Checking a proposed bound for eight Majorana fermions with seven couplings

The γᵢ are Hermitian, with γᵢγⱼ + γⱼγᵢ = 2δᵢⱼ, and act on 16 states, of both fermion parities. A string is a Hermitian product such as iγ₁γ₂, and squares to 1. A bound on the lowest eigenvalue E₀ is claimed by adding the numbered lines. Is the proof sound, and is the claim true?
  (a) H = −2iγ₂γ₆ − γ₁γ₅γ₆γ₇ + γ₁γ₅γ₆γ₈ + γ₂γ₄γ₅γ₆ − 2γ₂γ₄γ₅γ₈ − γ₂γ₆γ₇γ₈ + 2γ₃γ₄γ₆γ₇
    (1) −2iγ₂γ₆ + 2γ₃γ₄γ₆γ₇ − γ₁γ₅γ₆γ₇ − 2γ₂γ₄γ₅γ₈ ≥ −√13, as these anticommute
    (2) γ₂γ₄γ₅γ₆ ≥ −1
    (3) γ₁γ₅γ₆γ₈ ≥ −1
    (4) −γ₂γ₆γ₇γ₈ ≥ −1
    Claim: E₀ ≥ −3 − √13
  (b) H = iγ₂γ₆ − γ₁γ₅γ₆γ₇ − γ₁γ₅γ₆γ₈ − γ₂γ₄γ₅γ₆ + γ₂γ₄γ₅γ₈ − γ₂γ₆γ₇γ₈ + γ₃γ₄γ₆γ₇
    (1) iγ₂γ₆ + γ₃γ₄γ₆γ₇ − γ₁γ₅γ₆γ₇ + γ₂γ₄γ₅γ₈ ≥ −2, as these anticommute
    (2) −γ₂γ₄γ₅γ₆ ≥ −1
    (3) −γ₁γ₅γ₆γ₈ ≥ −1
    (4) −γ₂γ₆γ₇γ₈ ≥ −1
    Claim: E₀ ≥ −5

Proved bounds are rounded outwards (lower ones down, upper ones up). Percentages come from the rounded numbers as printed.

(a) Line by line:
(1) γ₃γ₄γ₆γ₇ and γ₁γ₅γ₆γ₇ commute, and leave the cross term 2(2γ₃γ₄γ₆γ₇)(−γ₁γ₅γ₆γ₇) = 4γ₁γ₃γ₄γ₅. The square is 13 + 4γ₁γ₃γ₄γ₅, so the minimum is −√17, not −√13.
(2) (γ₂γ₄γ₅γ₆)² = 1, so the minimum is −1.
(3) (γ₁γ₅γ₆γ₈)² = 1, so the minimum is −1.
(4) (−γ₂γ₆γ₇γ₈)² = 1, so the minimum is −1.
The left sides add up to H. With line (1) corrected, the argument proves only E₀ ≥ −√17 − 1 − 1 − 1 = −3 − √17 ≥ −7.1232, against the claimed −3 − √13 ≈ −6.6056.

For an upper bound, start from the state with γ₂γ₄γ₅γ₆ = γ₃γ₄γ₆γ₇ = −1, γ₁γ₅γ₆γ₇ = γ₂γ₆γ₇γ₈ = 1. With c = cos θ and s = sin θ, U = exp(iθG/2) has U†PU = cP + i·sPG if P anticommutes with G. Apply U in turn for
  G = γ₂γ₃γ₄γ₇, c₁ = 4/5, s₁ = −3/5
  G = iγ₆γ₈, c₂ = 12/13, s₂ = −5/13
  G = iγ₇γ₈, c₃ = 24/25, s₃ = −7/25
Only products of the fixed strings have nonzero means in the starting state, so ⟨iγ₂γ₆⟩ = −s₁c₂ = 36/65, ⟨γ₁γ₅γ₆γ₇⟩ = c₁c₂c₃ = 1152/1625, ⟨γ₁γ₅γ₆γ₈⟩ = c₁c₂s₃ = −336/1625, ⟨γ₂γ₄γ₅γ₆⟩ = −c₂ = −12/13, ⟨γ₂γ₄γ₅γ₈⟩ = −s₂c₃ = 24/65, ⟨γ₂γ₆γ₇γ₈⟩ = 1, ⟨γ₃γ₄γ₆γ₇⟩ = −c₁c₂c₃ = −1152/1625. This gives ⟨H⟩ = −2·(36/65) − 1152/1625 − 336/1625 − 12/13 − 2·(24/65) − 1 + 2·(−1152/1625) = −9917/1625 ≤ −6.1027. That does not contradict the claim.

On any set of mutually anticommuting strings P, Σ⟨P⟩² ≤ 1, because the operator Σ⟨P⟩P has the mean Σ⟨P⟩² and squares to that same number. These inequalities can be added with weights. The weighted sets
  4 × {iγ₂γ₆, γ₁γ₅γ₆γ₇, γ₂γ₄γ₅γ₈}
  3 × {iγ₂γ₆, γ₂γ₄γ₅γ₈, γ₃γ₄γ₆γ₇}
  3 × {γ₂γ₄γ₅γ₆, γ₂γ₄γ₅γ₈}
  5 × {iγ₂γ₆, γ₁γ₅γ₆γ₈, γ₃γ₄γ₆γ₇}
  3 × {γ₂γ₆γ₇γ₈}
add up to 12⟨iγ₂γ₆⟩² + 4⟨γ₁γ₅γ₆γ₇⟩² + 5⟨γ₁γ₅γ₆γ₈⟩² + 3⟨γ₂γ₄γ₅γ₆⟩² + 10⟨γ₂γ₄γ₅γ₈⟩² + 3⟨γ₂γ₆γ₇γ₈⟩² + 8⟨γ₃γ₄γ₆γ₇⟩² ≤ 18. By Cauchy–Schwarz, with each squared coupling divided by its coefficient in that sum,
  ⟨H⟩² ≤ 18·(4/12 + 1/4 + 1/5 + 1/3 + 4/10 + 1/3 + 4/8) = 423/10,
so E₀ ≥ −6.5039. The claim is true, though its proof was not sound.

Hence −6.5039 ≤ E₀ ≤ −6.1027, a gap of 6.6% of the trial energy's depth below the spectrum's mean (at 0). Numerically (uncertified) E₀ ≈ −6.2426, so the lower bound has 65% of the slack.

(b) Line by line:
(1) γ₃γ₄γ₆γ₇ and γ₁γ₅γ₆γ₇ commute, and leave the cross term 2(γ₃γ₄γ₆γ₇)(−γ₁γ₅γ₆γ₇) = 2γ₁γ₃γ₄γ₅. The square is 4 + 2γ₁γ₃γ₄γ₅, so the minimum is −√6, not −2.
(2) (−γ₂γ₄γ₅γ₆)² = 1, so the minimum is −1.
(3) (−γ₁γ₅γ₆γ₈)² = 1, so the minimum is −1.
(4) (−γ₂γ₆γ₇γ₈)² = 1, so the minimum is −1.
The left sides add up to H. With line (1) corrected, the argument proves only E₀ ≥ −√6 − 1 − 1 − 1 = −3 − √6 ≥ −5.4495, against the claimed −5.

For an upper bound, start from the state with γ₂γ₄γ₅γ₆ = γ₁γ₅γ₆γ₇ = γ₂γ₆γ₇γ₈ = 1, γ₃γ₄γ₆γ₇ = −1. Apply U in turn for
  G = iγ₇γ₈, c₁ = 15/17, s₁ = 8/17
  G = γ₂γ₃γ₄γ₇, c₂ = 15/17, s₂ = 8/17
  G = iγ₆γ₈, c₃ = 24/25, s₃ = −7/25
Then ⟨iγ₂γ₆⟩ = −c₁s₂c₃ = −576/1445, ⟨γ₁γ₅γ₆γ₇⟩ = c₁c₂c₃ = 216/289, ⟨γ₁γ₅γ₆γ₈⟩ = s₁ = 8/17, ⟨γ₂γ₄γ₅γ₆⟩ = c₃ = 24/25, ⟨γ₂γ₄γ₅γ₈⟩ = s₃ = −7/25, ⟨γ₂γ₆γ₇γ₈⟩ = 1, ⟨γ₃γ₄γ₆γ₇⟩ = −c₁c₂c₃ = −216/289. This gives ⟨H⟩ = −576/1445 − 216/289 − 8/17 − 24/25 − 7/25 − 1 − 216/289 ≤ −4.6040. That does not contradict the claim.

The weighted sets
  2 × {iγ₂γ₆, γ₁γ₅γ₆γ₇, γ₂γ₄γ₅γ₈}
  4 × {γ₂γ₄γ₅γ₆, γ₂γ₄γ₅γ₈}
  2 × {iγ₂γ₆, γ₁γ₅γ₆γ₇, γ₁γ₅γ₆γ₈}
  4 × {iγ₂γ₆, γ₁γ₅γ₆γ₈, γ₃γ₄γ₆γ₇}
  3 × {γ₂γ₆γ₇γ₈}
add up to 8⟨iγ₂γ₆⟩² + 4⟨γ₁γ₅γ₆γ₇⟩² + 6⟨γ₁γ₅γ₆γ₈⟩² + 4⟨γ₂γ₄γ₅γ₆⟩² + 6⟨γ₂γ₄γ₅γ₈⟩² + 3⟨γ₂γ₆γ₇γ₈⟩² + 4⟨γ₃γ₄γ₆γ₇⟩² ≤ 15. By Cauchy–Schwarz,
  ⟨H⟩² ≤ 15·(1/8 + 1/4 + 1/6 + 1/4 + 1/6 + 1/3 + 1/4) = 185/8,
so E₀ ≥ −4.8089. The claim is true, though its proof was not sound.

Hence −4.8089 ≤ E₀ ≤ −4.6040, a gap of 4.5% of the trial energy's depth below the spectrum's mean (at 0). Numerically E₀ ≈ −4.6458, so the lower bound has 80% of the slack.